Thermal correlation of the spin-½ Heisenberg antiferromagnet on the PtS net at T = 8

The infinite PtS net has sites A, B, C and D in each cell (x,y,z). The bonds are A–B, A–B(−1,0,0), A–D(0,0,−1), A–D(−1,0,−1), B–C, B–C(0,−1,0), C–D, C–D(0,1,0) and their translates, where a bare letter means cell 0. Each site has Pauli matrices σ = (X, Y, Z), and H is the sum of σᵢ·σⱼ over bonds. Bound ⟨Z₁Z₂⟩, where spin 1 is on A and spin 2 is on B, in any equilibrium state at temperature T = 8 that has all of H's symmetries.

Bounds are rounded outwards (lower ones down, upper ones up), unless marked "about". Gaps come from the printed numbers.

In equilibrium no local operator a can lower the free energy, which gives the energy–entropy balance ⟨a†[H,a]⟩/T ≥ ⟨a†a⟩ ln(⟨a†a⟩/⟨aa†⟩). The right side is convex, and so at least its tangent (1 + t)⟨a†a⟩ − c⟨aa†⟩ whenever c ≥ eᵗ.

Number the nearby sites 3 = B(−1,0,0), 4 = D(0,0,−1), 5 = D(−1,0,−1), 6 = A(1,0,0), 7 = C, 8 = C(0,−1,0). Then [H, Z₁] = −2iY₁X₂ + 2iX₁Y₂ − 2iY₁X₃ + 2iX₁Y₃ − 2iY₁X₄ + 2iX₁Y₄ − 2iY₁X₅ + 2iX₁Y₅, and so on. Symmetry, with complex conjugation, reduces the averages needed below to m₁ = ⟨Z₁Z₂⟩, m₂ = ⟨Z₁Z₆⟩, m₃ = ⟨Z₁Z₇⟩, m₄ = ⟨Z₂Z₃⟩, m₅ = ⟨Z₂Z₄⟩ and m₆ = ⟨Z₂Z₅⟩. Each inequality is scaled to whole numbers.

For a lower bound:
a = X₂ − X₁ − iY₁Z₂ + iZ₁Y₂ has ⟨a†a⟩ = 4 − 12m₁, ⟨aa†⟩ = 4 + 4m₁ and ⟨a†[H,a]⟩ = 16 − 120m₁ + 12m₂ + 24m₃ + 12m₄ + 12m₅ + 12m₆, and with t = 3/2, c = 9/2 gives 20 + 66m₁ + 3m₂ + 6m₃ + 3m₄ + 3m₅ + 3m₆ ≥ 0.
The positive operator (1 − X₁X₇)(1 − Y₁Y₇) gives 1 − 3m₃ ≥ 0.
The positive operator (1 − X₂X₅)(1 − Y₂Y₅) gives 1 − 3m₆ ≥ 0.
The positive operator (1 − X₂X₄)(1 − Y₂Y₄) gives 1 − 3m₅ ≥ 0.
The positive operator (1 − X₂X₃)(1 − Y₂Y₃) gives 1 − 3m₄ ≥ 0.
Added with weights 1, 2, 1, 1, 1, these make 25 + 66m₁ + 3m₂ ≥ 0. As no m exceeds 1 in size, m₁ ≥ −14/33, about −0.424.

For an upper bound:
a = X₁X₂ + Y₁Y₂ + Z₁Z₂ has ⟨a†a⟩ = 3 − 6m₁, ⟨aa†⟩ = 3 − 6m₁ and ⟨a†[H,a]⟩ = −72m₁ + 12m₂ + 24m₃ + 12m₄ + 12m₅ + 12m₆, and with t = 0, c = 1 gives −6m₁ + m₂ + 2m₃ + m₄ + m₅ + m₆ ≥ 0.
a = X₂ − X₁ + iY₁Z₂ − iZ₁Y₂ has ⟨a†a⟩ = 4 + 4m₁, ⟨aa†⟩ = 4 − 12m₁ and ⟨a†[H,a]⟩ = −16 − 88m₁ − 4m₂ − 8m₃ − 4m₄ − 4m₅ − 4m₆, and with t = −1/4, c = 11/14 gives −26 − 328m₁ − 7m₂ − 14m₃ − 7m₄ − 7m₅ − 7m₆ ≥ 0.
Added with weights 7, 1, these make −26 − 370m₁ ≥ 0. So m₁ ≤ −13/185, about −0.070.

Imposing this for every a on k connected sites, at 12 equally spaced t up to ±1.1, with stationarity and positive density matrices on k + 1 sites, is a semidefinite program. Gaps are relative to the size of a 14-site cluster's uncertified −0.13.
k | shapes of k sites | unknown averages | m₁ ≥ | m₁ ≤ | gap | time
1 | 2 | 1 | −1.000 | 0.003 | 772% | 0.06 s
2 | 1 | 6 | −0.379 | −0.071 | 237% | 0.07 s
3 | 5 | 40 | −0.280 | −0.080 | 154% | 1 s

At k = 3, the range is [−0.556, 0.334] without the balance inequalities, [−0.556, −0.080] with only the negative t, [−0.280, −0.068] with only the positive t, and [−0.290, −0.078] with four t up to ±0.9. Leaving out stationarity changes neither end by as much as 0.001. At other temperatures, with the t spaced to suit, it is [−0.038, −0.028] at T = 32, [−0.096, −0.050] at T = 16, [−0.556, −0.110] at T = 4 and [−0.556, −0.134] at T = 2.